Seven quantum particles joined as a tree with four leaves: bounds from springs

Seven distinguishable particles of mass 1, except that numbers 6 and 7 have mass 10, move in the one-dimensional continuum at zero total momentum. They are bonded along 15, 23, 24, 25, 36, 37, and H = Σpᵢ²/2mᵢ + Σ_bonds v(r), with ħ = 1. Bound the ground-state energy E for v = ln r and v = r³.

Bounds are rounded outwards (lower ones down, upper ones up), and the constants in their formulas in the safe direction. Percentages come from the printed numbers.

If the kinetic energy is at least Σap², with each p conjugate to its bond, then E is at least the sum of the lowest levels e(a) of ap² + v. The naive split divides each particle's 1/2m equally among its bonds. Any springs kr²/2 on the bonds give a split that wastes nothing: if their ground state has ⟨r²⟩ = (1/2)D on a bond, then a = kD²/2 and p = Σₗ⟨rₗ·r⟩pₗ/⟨r²⟩ (optimized Hall–Post). In the tables D, a and e are rounded down in turn, and sums count each bond of a row. For k = 1 the normal modes' z = ω² solve (10z − 1)(10z⁵ − 101z⁴ + 348z³ − 480z² + 228z − 25) = 0, and are 0.100, 0.155, 0.634, 2.02, 2.83, 4.46, so Σω = ΣD ≈ 6.722.
bonds | naive a | D | a
15 | 1/2 + 1/4 = 3/4 | 1.354239 | 0.916981
23 | 1/6 + 1/6 = 1/3 | 1.162888 | 0.676154
24 | 1/6 + 1/2 = 2/3 | 1.321650 | 0.873379
25 | 1/6 + 1/4 = 5/12 | 1.250291 | 0.781613
36, 37 | 1/6 + 1/20 = 13/60 | 0.816223 | 0.333109

For v = ln r, scaling gives e(a) ≥ −0.529838 + (ln a)/2. The best springs obey k ∝ 1/D, solved by iteration (0.05 s) and rounded.
bond | naive e | e at k = 1 | tuned k | D | a | e
15 | −0.6737 | −0.5732 | 0.39 | 2.1583 | 0.9083 | −0.5780
23 | −1.0792 | −0.7256 | 0.55 | 1.5268 | 0.6410 | −0.7523
24 | −0.7326 | −0.5976 | 0.41 | 2.0450 | 0.8573 | −0.6069
25 | −0.9676 | −0.6531 | 0.45 | 1.8575 | 0.7763 | −0.6565
36 (×2) | −1.2946 | −1.0795 | 1 | 0.8385 | 0.3515 | −1.0527
Summing over bonds gives E ≥ −6.0423 (naive), −4.7085 (k = 1) and −4.6991 (tuned k). Parabolas α + 5.68 kr²/2 that touch v lie above it, so envelope theory gives Σα + (1/2)Σω ≤ −6.5960 + 2.5166 × √5.68, and E ≤ −0.5982. A Gaussian with variances sD has ⟨H⟩ ≤ 0.62913/s + 3 ln s − 2.7235, so E ≤ −4.4095 at s = 0.21. Write it as exp(−ρ²/4s). Any function of this hyperradius ρ sees at most −0.41942∇² + 6 ln ρ − 7.5712 in 6 dimensions, the operator that reproduces those terms, so E ≤ −4.4868. On a tree, a product of two-body ground states has no cross terms, so E ≤ 4 e(1) + 2 e(11/20) ≤ −3.7768, as e(1) ≤ −0.529837.
Thus −4.6991 ≤ E ≤ −4.4868. Relative to ⟨T⟩ = 3, the three splits fall short by 52%, 7.4% and 7.1%, and the envelope misses by 130%. Tuning the springs closes 4% of the gap left at k = 1.

For v = r³, scaling gives e(a) ≥ 1.02294 a^(3/5). The best springs obey k ∝ √D, solved by iteration (0.07 s) and rounded.
bond | naive e | e at k = 1 | tuned k | D | a | e
15 | 0.8607 | 0.97110 | 1 | 1.355493 | 0.918680 | 0.97218
23 | 0.5291 | 0.80886 | 0.94 | 1.208368 | 0.686272 | 0.81610
24 | 0.8020 | 0.94313 | 0.99 | 1.330493 | 0.876254 | 0.94499
25 | 0.6049 | 0.88235 | 0.97 | 1.269919 | 0.782156 | 0.88272
36 (×2) | 0.4086 | 0.52893 | 0.81 | 0.899659 | 0.327801 | 0.52386
Summing over bonds gives E ≥ 3.6139 (naive), 4.66330 (k = 1) and 4.66371 (tuned k). Parabolas α + 2.06 kr²/2 that touch v lie below it, so envelope theory gives Σα + (1/2)Σω ≥ −0.7733 + 3.2489 × √2.06, and E ≥ 3.8897. A Gaussian with variances sD has ⟨H⟩ ≤ 0.81223/s + 12.095 s^(3/2), so E ≤ 4.6896 at s = 0.289. Functions of its hyperradius see at most −0.54149∇² + 0.73527 ρ³ in 6 dimensions, so E ≤ 4.6799. On a tree, a product of two-body ground states has no cross terms, so E ≤ 4 e(1) + 2 e(11/20) ≤ 5.5211, as e(1) ≤ 1.02295.
Thus 4.66371 ≤ E ≤ 4.6799. Relative to the best upper bound, the three splits fall short by 23%, 0.35% and 0.35%, and the envelope misses by 17%. Tuning the springs closes 2% of the gap left at k = 1.